The hyperfine ground state of a quantum dot with 14 nuclei

A spin 1/2, S₁, has H = Σ A S₁·I (model values, MHz) with 1 × ⁷¹Ga (I = 3/2, A = 60), 1 × ⁷¹Ga (I = 3/2, A = 4) and 12 × ⁷¹Ga (I = 3/2, A = 3). Bound the lowest energy E₀.

Bounds are rounded outwards (lower ones down, upper ones up), term by term in the sums for δ. Errors come from the printed bounds.

E₀ is at least the sum of the minima of H's parts, and for spins a ≤ b a dot product lies between −a(b+1) and ab. Nucleus by nucleus, E₀ ≥ −60×(1/2)×(3/2 + 1) − 4×(1/2)×(3/2 + 1) − 12×3×(1/2)×(3/2 + 1) = −125.

Call the groups' total spins S₂ to S₄. A star of bonds has no sign problem, so by Perron–Frobenius the ground state has each at its largest size, K = 3/2 for S₂, 3/2 for S₃ and 12×3/2 = 18 for S₄. Lieb–Mattis gives its total spin, S = |3/2 + 3/2 + 18 − 1/2| = 41/2. The collinear state gives E₀ ≤ −(1/2)×(60×3/2 + 4×3/2 + 3×18) = −75, and group by group E₀ ≥ −60×(1/2)×(3/2 + 1) − 4×(1/2)×(3/2 + 1) − 3×(1/2)×(18 + 1) = −108.5.

Slice the couplings into nested layers, each with one coupling to a sum of spins S(…):
  56 S₁·S₂ ≥ −56×(1/2)×(3/2 + 1) = −70
  S₁·S(2,3) ≥ −1×(1/2)×(3 + 1) = −2
  3 S₁·S(2,3,4) ≥ −3×(1/2)×(21 + 1) = −33
So E₀ ≥ −105.

For spin 1/2 and A > 0 the ground state has every group up and the central spin down, mixed with single flip-flops. Its energy is −ΣAK/2 − δ, where the secular equation reads δ = Σ A²K/(2ΣAK + 2δ − A). Here 2ΣAK = 300 and A²K = 60²×3/2 = 5400, 4²×3/2 = 24, 3²×18 = 162. The right side falls with δ, so upper and lower bounds alternate, starting from half the largest A:
  δ ≤ 30 gives δ ≥ 5400/300 + 24/356 + 162/357 ≥ 18 + 0.06 + 0.45 = 18.51
  δ ≥ 18.51 gives δ ≤ 5400/277.02 + 24/333.02 + 162/334.02 ≤ 19.5 + 0.08 + 0.49 = 20.07
  δ ≤ 20.07 gives δ ≥ 5400/280.14 + 24/336.14 + 162/337.14 ≥ 19.276 + 0.071 + 0.48 = 19.827
  δ ≥ 19.827 gives δ ≤ 5400/279.654 + 24/335.654 + 162/336.654 ≤ 19.31 + 0.072 + 0.482 = 19.864
So E₀ ≥ −(300/4 + 19.864) = −94.864, and E₀ ≤ −94.827.

From above, couple spins of sizes a and b to c (a ⊗ b → c), step by step. In a coupled state Sᵢ acts as gᵢS(X) (projection theorem), with g = 1 at first. Joining X to Y adds the energy G times the product S(X)·S(Y), where G = Σ A gᵢgⱼ over the bonds between them:
  Align S(3,4) to 39/2: g = 1/13 for spin 3/2 and 12/13 for spin 18.
  S₁ with S₂, 1/2 ⊗ 3/2 → 1: product (2 − 0.75 − 3.75)/2 = −1.25, G = 60, energy −75; g scales by (0.75 − 1.25)/2 = −1/4 and 5/4.
  S(1,2) with S(3,4), 1 ⊗ 39/2 → 41/2: product (440.75 − 2 − 399.75)/2 = 19.5, G = 4×(−1/4)×(1/13) + 3×(−1/4)×(12/13) = −10/13, energy −15.
So E₀ ≤ −75 − 15 = −90, with S = 41/2.

Diagonalizing 4 states certifies −94.8580 ≤ E₀ ≤ −94.8579 MHz. Measured from the upper end, and relative to the 19.8579 that it gains below the collinear state, the errors are 152% for nuclei, 69% for groups, 51% for layers, 0.031% for δ's lower bound on E₀ and 24% for the coupled state. At total Sᶻ = 41/2, ⟨Sᶻ⟩ ≈ −0.376 for S₁, 1.379 for S₂, 1.500 for S₃ and 17.997 for S₄.